Ground-state bootstrap of a tetrahedron of quartic oscillators

On the whole of ℝ⁴, with ħ = 1, H = ½(p_x² + p_y² + p_z² + p_w²) + V and
  V = (x² + y² + z² + w²) + 0.1(x⁴ + y⁴ + z⁴ + w⁴) + (x²y² + x²z²) + 0.5[(x² − w²)² + (y² − w²)² + (y² − z²)² + (z² − w²)²].
Bound the ground energy E₀ on both sides.

Bounds, including derived ones, are rounded outwards (lower ones down, upper ones up). Widths, growth factors and percentages come from the printed numbers.

Expanded, V = 0.6x⁴ + x²y² + x²z² − x²w² + 1.1y⁴ − y²z² − y²w² + 1.1z⁴ − z²w² + 1.6w⁴ + x² + y² + z² + w². The ground state is invariant under w → −w, z → −z, y → −y, x → −x and (y, z) → (z, y). The partial derivatives of V are
  V_x = 2.4x³ + 2xy² + 2xz² − 2xw² + 2x
  V_y = 2x²y + 4.4y³ − 2yz² − 2yw² + 2y
  V_z = 2x²z − 2y²z + 4.4z³ − 2zw² + 2z
  V_w = −2x²w − 2y²w − 2z²w + 6.4w³ + 2w
Stationarity, ⟨[H, O]⟩ = 0, gives
  O = xp_x: ⟨p_x²⟩ = 2.4⟨x⁴⟩ + 2⟨x²y²⟩ + 2⟨x²z²⟩ − 2⟨x²w²⟩ + 2⟨x²⟩
  O = yp_y: ⟨p_y²⟩ = 2⟨x²y²⟩ + 4.4⟨y⁴⟩ − 2⟨y²z²⟩ − 2⟨y²w²⟩ + 2⟨y²⟩
  O = wp_w: ⟨p_w²⟩ = −2⟨x²w²⟩ − 2⟨y²w²⟩ − 2⟨z²w²⟩ + 6.4⟨w⁴⟩ + 2⟨w²⟩
So E₀ = ⟨ε⟩, with ε = 1.8x⁴ + 3x²y² + 3x²z² − 3x²w² + 3.3y⁴ − 3y²z² − 3y²w² + 3.3z⁴ − 3z²w² + 4.8w⁴ + 2x² + 2y² + 2z² + 2w².

Every state has ⟨O†O⟩ ≥ 0, and the ground state also has ⟨O†[H, O]⟩ ≥ 0, as O cannot lower its energy. For O = ∂_x + W, with a polynomial W, these are ⟨P⟩ ≥ 0 and ⟨N⟩ ≥ 0, where
  P = xV_x + W² − W_x, N = ½V_xx − 2WV_x + 0.5|∇W|², and likewise in the other variables.

From below:
  O = ∂_x + 1.7x: P₁ = 2.4x⁴ + 2x²y² + 2x²z² − 2x²w² + 4.89x² − 1.7
  O = ∂_y + 1.6y: P₂ = 2x²y² + 4.4y⁴ − 2y²z² − 2y²w² + 4.56y² − 1.6
  O = ∂_z + 1.6z: P₃ = 2x²z² − 2y²z² + 4.4z⁴ − 2z²w² + 4.56z² − 1.6
  O = ∂_w + 1.5w: P₄ = −2x²w² − 2y²w² − 2z²w² + 6.4w⁴ + 4.25w² − 1.5
  ε − 0.5P₁ − 0.5P₂ − 0.5P₃ − 0.5P₄ = 0.6x⁴ + x²y² + x²z² − x²w² + 1.1y⁴ − y²z² − y²w² + 1.1z⁴ − z²w² + 1.6w⁴ − 0.445x² − 0.28y² − 0.28z² − 0.125w² + 3.2
This equals 3 + 0.5x²y² + vᵀGv, where the positive pivots of G's Gaussian elimination show that it is a sum of squares:
  v = (w², z², y², x², 1), G = [1.6, −0.5, −0.5, −0.5, −0.0625; −0.5, 1.1, −0.5, 0.5, −0.14; −0.5, −0.5, 1.1, 0.25, −0.14; −0.5, 0.5, 0.25, 0.6, −0.2225; −0.0625, −0.14, −0.14, −0.2225, 0.2], pivots ≈ 1.6, 0.94, 0.49, 0.091, 0.021
Hence E₀ ≥ 3.

From above:
  O = ∂_x + 2.3x: N₅ = −11.04x⁴ − 9.2x²y² − 9.2x²z² + 9.2x²w² − 5.6x² + y² + z² − w² + 3.645
  O = ∂_y + 2.7y: N₆ = −10.8x²y² − 23.76y⁴ + 10.8y²z² + 10.8y²w² + x² − 4.2y² − z² − w² + 4.645
  O = ∂_z + 2.7z: N₇ = −10.8x²z² + 10.8y²z² − 23.76z⁴ + 10.8z²w² + x² − y² − 4.2z² − w² + 4.645
  O = ∂_w + 3.1w: N₈ = 12.4x²w² + 12.4y²w² + 12.4z²w² − 39.68w⁴ − x² − y² − z² − 2.8w² + 5.805
  −ε − 0.23N₅ − 0.25N₆ − 0.25N₇ − 0.2N₈ = 0.7392x⁴ + 1.816x²y² + 1.816x²z² − 1.596x²w² + 2.64y⁴ − 2.4y²z² − 2.18y²w² + 2.64z⁴ − 2.18z²w² + 3.136w⁴ − 1.012x² − 0.73y² − 0.73z² − 0.71w² − 4.32185
This equals −5.1 + 0.9x²y² + vᵀGv:
  v = (w², z², y², x², 1), G = [3.136, −1.09, −1.09, −0.798, −0.355; −1.09, 2.64, −1.2, 0.908, −0.365; −1.09, −1.2, 2.64, 0.458, −0.365; −0.798, 0.908, 0.458, 0.7392, −0.506; −0.355, −0.365, −0.365, −0.506, 0.77815], pivots ≈ 3.1, 2.3, 1.2, 0.027, 0.030
Hence E₀ ≤ 5.1.

Give weight 1 to x, y, z and w and weight 2 to each momentum. Both conditions, for all O up to a total weight, and stationarity, for products of two such O, form a semidefinite program in the moments. Its least and greatest ⟨H⟩ bound E₀, and its duals are checked exactly. The width between the bounds is relative to the zero-point energy, E₀ − min V ≈ 3.65.

constraints | free moments | lower | upper | width | seconds
⟨V⟩ with position moments only | 10 | 0 | none | — | 0.05
weight 2, without ⟨O†[H, O]⟩ ≥ 0 | 10 | 3.04 | none | — | 0.1
weight 2 (19 operators) | 10 | 3.04 | 5.06 | 0.55 | 0.1
weight 3 (55 operators) | 27 | 3.6412 | 3.704 | 0.017 | 0.4
weight 4 (140 operators) | 60 | 3.645949 | 3.64691 | 2.6×10⁻⁴ | 2
weight 5 (316 operators) | 127 | 3.64600847 | 3.6460116 | 8.6×10⁻⁷ | 7
weight 6 (660 operators) | 245 | 3.64600892 | 3.64600895 | 8.2×10⁻⁹ | 77

Trial states give E₀ ≤ 3.6529 (Hartree product) and E₀ ≤ 3.64600910 (15 oscillator states a variable). The bootstrap's upper bound passes the first at weight 4.

With constraints left out at weight 4, each bound's distance from the opposite end of the best interval, [3.64600892, 3.64600895], grows by the factor in brackets:

restriction | lower | upper
⟨O†[H, O]⟩ ≥ 0 only to weight 3, stationarity kept | 3.6412 (×80) | 3.704 (×64)
⟨O†O⟩ only to weight 3 | 3.6413 (×79) | 3.663 (×19)
no O of weight 4 acts on x | 3.6449 (×18) | 3.664 (×20)
no O of weight 4 acts on y or z | 3.6428 (×54) | 3.6843 (×42)
no O of weight 4 acts on w | 3.6435 (×42) | 3.674 (×31)

The same constraints bound other means. The further columns are uncertified.

mean of | certified at weight 4 | a loose optimum at weight 2, without ⟨O†[H, O]⟩ ≥ 0 | Hartree product state
x² | [0.24706, 0.24726] | 0.29 | 0.25
y² | [0.23930, 0.23969] | 0.31 | 0.24
w² | [0.23510, 0.23574] | 0.33 | 0.23
x²y² | [0.05678, 0.05699] | 0 within 10⁻⁴ | 0.059
z²w² | [0.05844, 0.05880] | 0.12 | 0.056
x⁴ | [0.17423, 0.17456] | 0.18 | 0.17
p_x² | [1.01899, 1.01943] | 0.87 | 1.02

O = x − 0.05x³ − 0.04xy² − 0.04xz² + 0.04xw² has zero mean, ⟨O[H, O]⟩ ≤ 0.4564 and ⟨O²⟩ ≥ 0.2261, so E₁ − E₀ ≤ 2.019 (diagonalization gives 2.016). The variance of w is at least 0.235, so the dipole sum rule makes its polarizability at least 4 × 0.235² ≥ 0.220. A Gaussian with variances 0.24, 0.23, 0.23 and 0.23 gives E₀ ≤ 3.6846, above the best upper bound by 1.1% of the zero-point energy.